A one-dimensional mixture of three Bose gases and one Fermi gas with contact repulsion

Spinless particles fill an infinite line, with ħ = 1, total density 1 and pair potentials λc δ(x − x′). We bound the ground-state energy per particle, E, at λ = 0.02, 0.1, 1 and 5.

Species | Density | Mass | c with A | c with B | c with C | c with D
A (boson) | 0.3 | 1 | 3 | 1 | 2 | 3
B (boson) | 0.4 | 2 | 1 | 8 | 7 | 0
C (boson) | 0.2 | 1 | 2 | 7 | 8 | 2
D (fermion) | 0.1 | 2 | 3 | 0 | 2 | –

Bounds on E and e(γ) are rounded outwards (lower ones down, upper ones up). Gaps come from the printed numbers.

A Lieb–Liniger gas of density n, inverse mass μ and coupling g has the energy density μn³e(γ)/2, with γ = g/(μn). Here e rises from γ at weak coupling to π²/3, and is enclosed from its integral equation, at the unrounded γ. The lowest state of any symmetry is bosonic, so this is a lower bound for any set of species that share μ and g. Split H into such pieces, where the μ's of those that hold a species add to at most its 1/mass, and the g's of those that hold a pair to at most its λc. The pieces' energies add to a lower bound. Like fermions never meet, so their coupling counts as ∞.

λ | Piece | n | μ | g | γ | e(γ) ≥ | Energy
0.02 | ABC | 0.9 | 0.098 | 0.02 | 0.227 | 0.184247 | 0.0065815
0.02 | ACD | 0.6 | 0.18 | 0.02 | 0.185 | 0.153579 | 0.0029856
0.02 | AD | 0.4 | 0.11 | 0.02 | 0.455 | 0.337743 | 0.0011889
0.02 | BC | 0.6 | 0.364 | 0.12 | 0.549 | 0.395935 | 0.0155650
0.02 | B | 0.4 | 0.038 | 0.02 | 1.32 | 0.784735 | 0.0009542
0.02 | D | 0.1 | 0.21 | ∞ | ∞ | 3.28986 | 0.0003454
So E ≥ 0.02762. Unused coupling: AD 0.02, CD 0.02.
0.1 | ABC | 0.9 | 0.11 | 0.1 | 1.01 | 0.64407 | 0.02582
0.1 | ACD | 0.6 | 0.33 | 0.1 | 0.505 | 0.36907 | 0.01315
0.1 | AD | 0.4 | 0.17 | 0.086 | 1.26 | 0.76232 | 0.00415
0.1 | BC | 0.6 | 0.37 | 0.6 | 2.70 | 1.2709 | 0.05079
0.1 | A | 0.3 | 0.39 | 0.014 | 0.120 | 0.10301 | 0.00054
0.1 | B | 0.4 | 0.02 | 0.1 | 12.5 | 2.4610 | 0.00158
So E ≥ 0.0960. Unused coupling: AD 0.114, CD 0.1.
1 | ABC | 0.9 | 0.24 | 1 | 4.63 | 1.705 | 0.1492
1 | ACD | 0.6 | 0.475 | 1 | 3.51 | 1.477 | 0.0758
1 | AD | 0.4 | 0.0248 | 0.16 | 16.1 | 2.612 | 0.0021
1 | BC | 0.6 | 0.259 | 5.95 | 38.3 | 2.972 | 0.0831
1 | A | 0.3 | 0.2602 | 0.84 | 10.8 | 2.361 | 0.0083
1 | B | 0.4 | 0.001 | 1.05 | 2630 | 3.284 | 0.0001
1 | C | 0.2 | 0.026 | 0.05 | 9.62 | 2.282 | 0.0002
1 | D | 0.1 | 0.0002 | ∞ | ∞ | 3.289 | 3×10⁻⁷
So E ≥ 0.318. Unused coupling: AD 1.84, BC 0.05, CD 1.
5 | ABC | 0.9 | 0.5 | 5 | 11.1 | 2.383 | 0.4343
5 | ACD | 0.6 | 0.5 | 5 | 16.7 | 2.630 | 0.1420
So E ≥ 0.576. Unused coupling: AA 5, AD 10, BB 35, BC 30, CC 30, CD 5.

From above, a group of species shares one Lieb–Liniger wavefunction, with μ averaged over its particles and g over its pairs. Groups that overlap are independent, and add the mean field λc n n′ for each two of their species. Separate domains divide the line; n is then the density inside one, and its energy is weighted by its share.

λ | Group | Domain (share) | n | μ | g | γ | e(γ) ≤ | Energy
0.02 | A | 1 (1) | 0.3 | 1 | 0.06 | 0.200 | 0.1647 | 0.002223
0.02 | BC | 1 (1) | 0.6 | 2/3 | 34/225 | 0.378 | 0.2885 | 0.020772
0.02 | D | 1 (1) | 0.1 | 0.5 | ∞ | ∞ | 3.290 | 0.000823
Mean field adds 0.007400, so E ≤ 0.03122.
0.1 | A | 1 (1) | 0.3 | 1 | 0.3 | 1.00 | 0.63923 | 0.00863
0.1 | BC | 1 (1) | 0.6 | 2/3 | 34/45 | 1.89 | 1.0111 | 0.07280
0.1 | D | 1 (1) | 0.1 | 0.5 | ∞ | ∞ | 3.2899 | 0.00082
Mean field adds 0.03700, so E ≤ 0.1193.
1 | AC | 1 (0.55) | 10/11 | 1 | 3.32 | 3.65 | 1.510 | 0.3120
1 | B | 2 (0.45) | 8/9 | 0.5 | 8 | 18.0 | 2.672 | 0.2111
1 | D | 2 (0.45) | 2/9 | 0.5 | ∞ | ∞ | 3.290 | 0.0041
So E ≤ 0.528.
5 | AC | 1 (0.59) | 50/59 | 1 | 16.6 | 19.6 | 2.715 | 0.4875
5 | B | 2 (0.41) | 40/41 | 0.5 | 40 | 82.0 | 3.136 | 0.2985
5 | D | 2 (0.41) | 10/41 | 0.5 | ∞ | ∞ | 3.290 | 0.0049
So E ≤ 0.791.

Method | λ = 0.02 | λ = 0.1 | λ = 1 | λ = 5
E ≥, pieces of one species (0.04 s per λ) | 0.01378 | 0.0411 | 0.091 | 0.106
E ≥, pieces of up to two species (0.08 s) | 0.02593 | 0.0871 | 0.251 | 0.344
E ≥, pieces of up to three species (0.1 s) | 0.02762 | 0.0960 | 0.318 | 0.576
E ≥, pieces of up to four species (0.1 s) | 0.02762 | 0.0960 | 0.318 | 0.576
E ≤, all independent | 0.03239 | 0.1342 | 1.022 | 4.757
E ≤, one group | 1.23371 | 1.2338 | 1.234 | 1.234
E ≤, all apart | 0.06745 | 0.2190 | 0.747 | 1.059
E ≤, best grouping | 0.03122 | 0.1193 | 0.528 | 0.791
best gap/upper bound | 12% | 20% | 40% | 27%